Frustration among ten commuting Pauli strings on six qubits

Each site has a spin ½ with Pauli matrices X, Y, Z, and a string is a product of these. Using the relations among its commuting terms, find the lowest eigenvalue E₀ of
  (a) H = −5Z₁Z₂ − 5Z₁X₃ + 4Z₂X₃ − 3Z₅X₆ + 4Z₂Y₄Z₅ − 4X₃Y₄X₆ − 4X₁X₂Z₃X₄ − 3Z₁Z₂Z₅X₆ + 2Z₁Z₄X₅Z₆ − 2Z₂Z₄Y₅Y₆
  (b) H = 2Z₁Z₂ − Z₁Z₃ − 2Z₂Z₃ + 2Z₅Z₆ + 2Z₂Y₄Z₅ + Z₂Y₄Z₆ − X₄X₅X₆ − 2X₁Y₂X₃X₄ − 2Z₂Z₄X₅Y₆ − 2Z₂Z₄Y₅X₆
  (c) H = −3Y₁X₂ − 5Y₁Y₃ + 5X₂Y₃ − 2X₅Y₆ + 2Y₁Z₄Y₆ + 4Y₄Y₅Z₆ + 2Y₄Z₅X₆ − 2Y₁X₂X₅Y₆ − 5X₂Y₃X₅Y₆ − 4X₂X₄Z₅Z₆
  (d) H = −Y₁X₂ + 2Y₁Y₃ − 2X₂Y₃ + 2X₅Z₆ + Y₁Z₄X₅ − 2X₂Z₄X₅ + X₂Z₄Z₆ − 2Y₄Z₅Y₆ + Y₁Y₃X₅Z₆ + Y₁X₄Y₅Y₆

(a) Give each string the sign that H favours: g₁ = Z₁Z₂, g₂ = Z₁X₃, g₃ = −Z₂X₃, g₄ = Z₅X₆, g₅ = −Z₂Y₄Z₅, g₆ = X₃Y₄X₆, g₇ = X₁X₂Z₃X₄, g₈ = Z₁Z₂Z₅X₆, g₉ = −Z₁Z₄X₅Z₆, g₁₀ = Z₂Z₄Y₅Y₆. With the projectors uₖ = (1 − gₖ)/2,
  H = −36 + 10u₁ + 10u₂ + 8u₃ + 6u₄ + 8u₅ + 8u₆ + 8u₇ + 6u₈ + 4u₉ + 4u₁₀.

Where a product is −1, at least one factor is −1. Among the frustrated products are
  g₁g₂g₃ = (Z₂X₃)(−Z₂X₃) = −1, so u₁ + u₂ + u₃ ≥ 1
  g₈g₉g₁₀ = (−Z₂Z₄Y₅Y₆)(Z₂Z₄Y₅Y₆) = −1, so u₈ + u₉ + u₁₀ ≥ 1
  g₂g₅g₆g₈ = (−Z₁Z₂X₃Y₄Z₅)(X₃Y₄X₆)(Z₁Z₂Z₅X₆) = (−Z₁Z₂Z₅X₆)(Z₁Z₂Z₅X₆) = −1, so u₂ + u₅ + u₆ + u₈ ≥ 1
With weights 8, 4 and 2 they add up to 8u₁ + 10u₂ + 8u₃ + 2u₅ + 2u₆ + 6u₈ + 4u₉ + 4u₁₀ ≥ 14. No coefficient exceeds H's, so E₀ ≥ −36 + 14 = −22.

The strings g₁, g₂, g₄, g₅, g₇ and g₉ are independent, so some state has g₁ = g₄ = g₅ = g₇ = g₉ = 1, g₂ = −1. In it
  g₃ = −g₁g₂ = 1
  g₆ = −g₁g₂g₄g₅ = 1
  g₈ = g₁g₄ = 1
  g₁₀ = −g₁g₄g₉ = −1
It pays for g₂ and g₁₀, and has energy −36 + 10 + 4 = −22. The bounds meet, so E₀ = −22.

(b) Let g₁ = −Z₁Z₂, g₂ = Z₁Z₃, g₃ = Z₂Z₃, g₄ = −Z₅Z₆, g₅ = −Z₂Y₄Z₅, g₆ = −Z₂Y₄Z₆, g₇ = X₄X₅X₆, g₈ = X₁Y₂X₃X₄, g₉ = Z₂Z₄X₅Y₆, g₁₀ = Z₂Z₄Y₅X₆. Then
  H = −17 + 4u₁ + 2u₂ + 4u₃ + 4u₄ + 4u₅ + 2u₆ + 2u₇ + 4u₈ + 4u₉ + 4u₁₀.

Among the frustrated products are
  g₁g₂g₃ = (−Z₂Z₃)(Z₂Z₃) = −1, so u₁ + u₂ + u₃ ≥ 1
  g₄g₅g₆ = (Z₂Y₄Z₆)(−Z₂Y₄Z₆) = −1, so u₄ + u₅ + u₆ ≥ 1
  g₄g₉g₁₀ = (−Z₂Z₄Y₅X₆)(Z₂Z₄Y₅X₆) = −1, so u₄ + u₉ + u₁₀ ≥ 1
  g₅g₇g₁₀ = (−Z₂Z₄Y₅X₆)(Z₂Z₄Y₅X₆) = −1, so u₅ + u₇ + u₁₀ ≥ 1
With weights 2, 2, 2 and 2 they add up to 2u₁ + 2u₂ + 2u₃ + 4u₄ + 4u₅ + 2u₆ + 2u₇ + 2u₉ + 4u₁₀ ≥ 8, so E₀ ≥ −17 + 8 = −9.

The strings g₁, g₂, g₄, g₅, g₇ and g₈ are independent, so some state has g₁ = g₄ = g₅ = g₇ = g₈ = 1, g₂ = −1. In it
  g₃ = −g₁g₂ = 1
  g₆ = −g₄g₅ = −1
  g₉ = g₄g₅g₇ = 1
  g₁₀ = −g₅g₇ = −1
It pays for g₂, g₆ and g₁₀, and has energy −17 + 2 + 2 + 4 = −9. The bounds meet, so E₀ = −9.

(c) Let g₁ = Y₁X₂, g₂ = Y₁Y₃, g₃ = −X₂Y₃, g₄ = X₅Y₆, g₅ = −Y₁Z₄Y₆, g₆ = −Y₄Y₅Z₆, g₇ = −Y₄Z₅X₆, g₈ = Y₁X₂X₅Y₆, g₉ = X₂Y₃X₅Y₆, g₁₀ = X₂X₄Z₅Z₆. Then
  H = −34 + 6u₁ + 10u₂ + 10u₃ + 4u₄ + 4u₅ + 8u₆ + 4u₇ + 4u₈ + 10u₉ + 8u₁₀.

Among the frustrated products are
  g₁g₂g₃ = (X₂Y₃)(−X₂Y₃) = −1, so u₁ + u₂ + u₃ ≥ 1
  g₃g₄g₉ = (−X₂Y₃X₅Y₆)(X₂Y₃X₅Y₆) = −1, so u₃ + u₄ + u₉ ≥ 1
With weights 6 and 4 they add up to 6u₁ + 6u₂ + 10u₃ + 4u₄ + 4u₉ ≥ 10, so E₀ ≥ −34 + 10 = −24.

The strings g₁, g₂, g₄, g₅ and g₆ are independent, so some state has g₁ = g₄ = −1, g₂ = g₅ = g₆ = 1. In it
  g₃ = −g₁g₂ = 1
  g₇ = −g₄g₆ = 1
  g₈ = g₁g₄ = 1
  g₉ = g₁g₂g₄ = 1
  g₁₀ = g₁g₄g₅g₆ = 1
It pays for g₁ and g₄, and has energy −34 + 6 + 4 = −24. The bounds meet, so E₀ = −24.

(d) Let g₁ = Y₁X₂, g₂ = −Y₁Y₃, g₃ = X₂Y₃, g₄ = −X₅Z₆, g₅ = −Y₁Z₄X₅, g₆ = X₂Z₄X₅, g₇ = −X₂Z₄Z₆, g₈ = Y₄Z₅Y₆, g₉ = −Y₁Y₃X₅Z₆, g₁₀ = −Y₁X₄Y₅Y₆. Then
  H = −15 + 2u₁ + 4u₂ + 4u₃ + 4u₄ + 2u₅ + 4u₆ + 2u₇ + 4u₈ + 2u₉ + 2u₁₀.

Among the frustrated products are
  g₁g₂g₃ = (−X₂Y₃)(X₂Y₃) = −1, so u₁ + u₂ + u₃ ≥ 1
  g₂g₄g₉ = (Y₁Y₃X₅Z₆)(−Y₁Y₃X₅Z₆) = −1, so u₂ + u₄ + u₉ ≥ 1
  g₅g₈g₁₀ = (Y₁X₄Y₅Y₆)(−Y₁X₄Y₅Y₆) = −1, so u₅ + u₈ + u₁₀ ≥ 1
With weights 2, 2 and 2 they add up to 2u₁ + 4u₂ + 2u₃ + 2u₄ + 2u₅ + 2u₈ + 2u₉ + 2u₁₀ ≥ 6, so E₀ ≥ −15 + 6 = −9.

The strings g₁, g₂, g₄, g₅ and g₈ are independent, so some state has g₁ = g₄ = g₈ = 1, g₂ = g₅ = −1. In it
  g₃ = −g₁g₂ = 1
  g₆ = −g₁g₅ = 1
  g₇ = −g₁g₄g₅ = 1
  g₉ = −g₂g₄ = 1
  g₁₀ = −g₅g₈ = 1
It pays for g₂ and g₅, and has energy −15 + 4 + 2 = −9. The bounds meet, so E₀ = −9.